A Delsarte–Yudin test of the axes through an eigenspace embedding of the point graph of a generalized hexagon of order (4, 1) as a ground state of 1/r⁶ on ℝP⁶³

N = 105 undirected axes in ℝ⁶⁴ act as classical particles. Two at an angle θ have the distance r = sin θ. The energy E sums 1/r⁶ over all 5460 pairs, and E₀ is its minimum. The candidate is the axes through the vertices of the point graph of a generalized hexagon of order (4, 1), which is distance-regular with intersection array {8, 4, 4; 1, 1, 2}, projected on the eigenspace −2 of its adjacency matrix and normalized.

Bounds are rounded outwards (lower ones down, upper ones up). Unlike other decimals, differences from a bound (also as percentages) use its printed value, and shares of the slack are rounded so that they add up.

A vertex has 8, 32, 64 others at graph distances 1, 2, 3. The eigenvalue equation for the inner products t_i at distance i reads 8t₁ = −2, 1 + 3t₁ + 4t₂ = −2t₁, t₁ + 3t₂ + 4t₃ = −2t₂, so they are −1/4, 1/16, −1/64. Their squares sum to 105/64 over all vertices, which confirms the dimension 105/(105/64) = 64. For axes these inner products are squared.

With t = cos²θ, a pair has f(t) = 1/(1 − t)³. The zonal polynomials of ℝP⁶³ are P₁ = (64t − 1)/63, P₂ = (1496t² − 132t + 1)/1365, P₃ = (22848t³ − 4760t² + 204t − 1)/18291, P₄ = (269952t⁴ − 99456t³ + 10080t² − 280t + 1)/180297, P₅ = (18716672t⁵ − 10528128t⁴ + 1889664t³ − 124320t² + 2520t − 7)/9956401, … Decimals are calculated from unrounded values, and then rounded.
t | partners n | f | P₁ | P₂ | P₃ | P₄ | P₅
1/4096 | 64 | 1.000733 | −1/64 | 1487/2097152 | −5.1964×10⁻⁵ | 5.1706×10⁻⁶ | −6.4201×10⁻⁷
1/256 | 32 | 1.011811 | −1/84 | 277/745472 | −1.5002×10⁻⁵ | 3.0058×10⁻⁷ | 1.0616×10⁻⁷
1/16 | 8 | 4096/3375 | 1/21 | −3/2912 | −27/390208 | 463/30770688 | −1.6651×10⁻⁶
So E/N = ½ Σ n f = 53.067. The candidate's structure factors S_k = 1 + Σ n P_k are S₁ = 0, S₂ = 1.0490, S₃ = 0.99564, S₄ = 1.0005, S₅ = 0.99995, so it's a 1-design. Any configuration's S_k are sums of squares, and for h = Σ c_k P_k,
2E/N = 105c₀ − h(1) + Σ n (f − h) + Σ_(k≥1) c_k S_k.
A bound needs h ≤ f and c₁, c₂, … ≥ 0.

Interpolating f at its own 1/4096, 1/4096, 1/256, 1/256, 1/16, 1/16 gives Newton coefficients 1.000733, 3.002931, 6.044207, 10.12556, 16.62304, 25.2472, and h = 1.051753 + 3.589863 P₁ + 8.088454 P₂ + 14.53004 P₃ + 19.39343 P₄ + 13.43034 P₅. It proves E₀/N ≥ 25.17, and misses the candidate by (c₂S₂ + c₃S₃ + c₄S₄ + c₅S₅)/2 ≈ 27.9.

With S₁ = 0 the 104 partners have the mean t = 41/6656, so Jensen's inequality suggests a tangent nearby. At t = 1/162, f = 1.01875 and f′ = 3.075231, so the tangent is h = 1.047817 + 3.027181 P₁. The slack f − h = (26244/671898241)(t − 1/162)²(156817 − 209628t + 78732t²)/(1 − t)³ is nonnegative on [0, 1). Hence E₀/N ≥ (105c₀ − h(1))/2 ≈ (105 × 1.047817 − 4.074998)/2, and
52.9728 ≤ E₀/N ≤ 53.0670.

These bounds differ by 0.0942, which is 5.8% of the 1.62 saved over random positions. Of the slack, 7.3% comes from t = 1/4096, 0.6% from t = 1/256 and 92.1% from t = 1/16.